Charge transfer with three strictly correlated electrons on 9 sites of a body-centred cubic lattice

A finite lattice model has three electrons, at most one per site. With coordinates in units of 1/√3, the sites are A (1,3,0), B (0,0,1), C (0,2,1), D (2,2,1), E (1,1,2), F (1,3,2), G (3,3,2), H (0,2,3), J (1,3,4). The Coulomb pair energy 60/r is rounded to w = 60, 52, 37, 31, 26, 24 at squared distances r² = 1, 4/3, 8/3, 11/3, 16/3, 19/3. For 0 ≤ x ≤ 0.7 the mean occupations are ρ = A 0.05 + x, B 0.35, C 0.35, D 0.15, E 0.3, F 0.3, G x, H 0.8 − x, J 0.7 − x. A plan is a mixture of configurations (lists of occupied sites) with these means, and V(x) is the least mean repulsion of any plan.

The pair energies are
   B  C  D  E  F  G  H  J
A 31 60 60 37 52 37 31 26
B    52 37 60 31 24 37 24
C       52 60 60 31 52 31
D          60 60 60 37 31
E             52 37 60 37
F                52 60 52
G                   31 37
H                      60

Lower bounds. For a potential u on the sites, let c be the least of repulsion minus summed u over the 84 configurations. Averaging over a plan gives V(x) ≥ c + Σ u_i ρ_i(x), a line of slope u_A + u_G − u_H − u_J. Each u below is optimal at the stated x, and a configuration that attains c is in brackets.
1. At x = 0, u = (0, 6, 28, 13, 42, 36, 0, 57, 29) has c = 128 − 99 = 29 (AEH) and Σuρ = 103.15 − 86x, so V ≥ 132.15 − 86x.
2. At x = 0.7, u = (35, 14, 50, 49, 33, 50, 28, 21, 0) has c = 114 − 99 = 15 (ABF) and Σuρ = 73.2 + 42x, so V ≥ 88.2 + 42x.
3. Lines 1 and 2 cross at x ≈ 0.34, where u = (7, 7, 31, 21, 31, 38, 0, 21, 0) has c = 114 − 52 = 62 (ABF) and Σuρ = 54.3 − 14x, so V ≥ 116.3 − 14x.
4. Lines 1 and 3 cross at x ≈ 0.22, where u = (8, 12, 36, 21, 35, 38, 0, 50, 29) has c = 100 − 72 = 28 (AEJ) and Σuρ = 102.55 − 71x, so V ≥ 130.55 − 71x.
5. Lines 2 and 3 cross at x ≈ 0.50, where u = (18, 12, 34, 30, 32, 34, 11, 19, 0) has c = 114 − 64 = 50 (ABF) and Σuρ = 56.5 + 10x, so V ≥ 106.5 + 10x.
6. Lines 1 and 4 cross at x ≈ 0.11, where u = (6, 12, 34, 19, 35, 36, 0, 50, 29) has c = 100 − 70 = 30 (AEJ) and Σuρ = 100.85 − 73x, so V ≥ 130.85 − 73x.
7. Lines 3 and 5 cross at x ≈ 0.41, where u = (18, 11, 35, 32, 35, 38, 11, 21, 0) has c = 114 − 67 = 47 (ABF) and Σuρ = 60.5 + 8x, so V ≥ 107.5 + 8x.
8. Lines 2 and 5 cross at x ≈ 0.57, where u = (23, 14, 38, 37, 33, 38, 16, 21, 0) has c = 114 − 75 = 39 (ABF) and Σuρ = 63 + 18x, so V ≥ 102 + 18x.
9. Lines 5 and 8 cross at x ≈ 0.56, where u = (19, 12, 34, 31, 31, 34, 12, 19, 0) has c = 114 − 65 = 49 (ABF) and Σuρ = 56.4 + 12x, so V ≥ 105.4 + 12x.

Upper bounds. At both ends, and wherever the highest line changes, a plan attains it:
x = 0: 0.3 BFH + 0.2 CHJ + 0.15 CEJ + 0.15 DHJ + 0.1 EHJ + 0.05 AEJ + 0.05 BHJ costs 0.3·128 + 0.2·143 + 0.15·128 + 0.15·128 + 0.1·157 + 0.05·100 + 0.05·121 = 132.15.
Lines 1 and 6, x = 1.3/13 = 0.1: 0.3 BFH + 0.15 AEJ + 0.15 CEJ + 0.15 CHJ + 0.15 DHJ + 0.05 BGH + 0.05 CGH costs 0.3·128 + 0.15·100 + 0.15·128 + 0.15·143 + 0.15·128 + 0.05·92 + 0.05·114 = 123.55.
Lines 6 and 4, x = 0.3/2 = 0.15: 0.25 BFH + 0.2 AEJ + 0.15 CGH + 0.1 CEJ + 0.1 CHJ + 0.1 DHJ + 0.05 BDH + 0.05 BFJ costs 0.25·128 + 0.2·100 + 0.15·114 + 0.1·128 + 0.1·143 + 0.1·128 + 0.05·111 + 0.05·107 = 119.9.
Lines 4 and 3, x = 14.25/57 = 0.25: 0.3 AEJ + 0.25 BFH + 0.25 CGH + 0.1 CDJ + 0.05 BDH + 0.05 BFJ costs 0.3·100 + 0.25·128 + 0.25·114 + 0.1·114 + 0.05·111 + 0.05·107 = 112.8.
Lines 3 and 7, x = 8.8/22 = 0.4: 0.35 CGH + 0.3 AEJ + 0.15 ABF + 0.1 BDF + 0.05 BDH + 0.05 BFG costs 0.35·114 + 0.3·100 + 0.15·114 + 0.1·128 + 0.05·111 + 0.05·107 = 110.7.
Lines 7 and 5, x = 1/2 = 0.5: 0.25 ABF + 0.25 CGH + 0.2 AEG + 0.1 AEJ + 0.1 CDJ + 0.05 BDH + 0.05 BFG costs 0.25·114 + 0.25·114 + 0.2·111 + 0.1·100 + 0.1·114 + 0.05·111 + 0.05·107 = 111.5.
Lines 5 and 9, x = 1.1/2 = 0.55: 0.3 ABF + 0.3 AEG + 0.25 CGH + 0.1 CDJ + 0.05 BDJ costs 0.3·114 + 0.3·111 + 0.25·114 + 0.1·114 + 0.05·92 = 112.
Lines 9 and 8, x = 3.4/6 = 17/30: 0.3 AEG + 17/60 ABF + 11/60 CGH + 2/15 CDJ + 1/30 AGH + 1/30 BCG + 1/60 BDH + 1/60 BFG costs 0.3·111 + (17/60)·114 + (11/60)·114 + (2/15)·114 + (1/30)·99 + (1/30)·107 + (1/60)·111 + (1/60)·107 = 112.2.
Lines 8 and 2, x = 13.8/24 = 0.575: 0.3 AEG + 0.275 ABF + 0.175 CGH + 0.125 CDJ + 0.05 AGH + 0.05 BCG + 0.025 BDF costs 0.3·111 + 0.275·114 + 0.175·114 + 0.125·114 + 0.05·99 + 0.05·107 + 0.025·128 = 112.35.
x = 0.7: 0.3 AEG + 0.25 ACG + 0.15 ABF + 0.15 BDF + 0.05 AGH + 0.05 BCG + 0.05 CGH costs 0.3·111 + 0.25·128 + 0.15·114 + 0.15·128 + 0.05·99 + 0.05·107 + 0.05·114 = 117.6.
Mixing neighbouring plans attains it in between, so V is exact throughout. Its greatest sag below its end-to-end chord is 14.15, and relative to that the largest gap was 63% with 2 lines, 16% with 3 or 4, 1.3% with 5 or 6, 0.53% with 7 and 0.18% with 8.

At a kink two potentials are optimal, so their difference stops a combination of counts n from fluctuating:
x | slope | in every optimal plan
0.1 | −86 → −73 | 13n(EH) + 6n(FGJ) = 19
0.15 | −73 → −71 | n(ACDF) = 1
0.25 | −71 → −14 | 29n(HJ) + 5n(BC) + 4n(E) + n(A) = 34, and also n(HJ) = 1
0.4 | −14 → 8 | 11n(ADG) + 4n(BCE) = 15
0.5 | 8 → 10 | n(B) − n(C) − 2n(DH) − 3n(E) − 4n(F) = −3
0.55 | 10 → 12 | n(ADG) − n(E) = 1
17/30 | 12 → 18 | n(D) − n(BEH) − 2n(J) = −1
0.575 | 18 → 42 | n(BEHJ) = 1
For any bias b between −71 and −14, V(x) − bx is least at x = 0.25.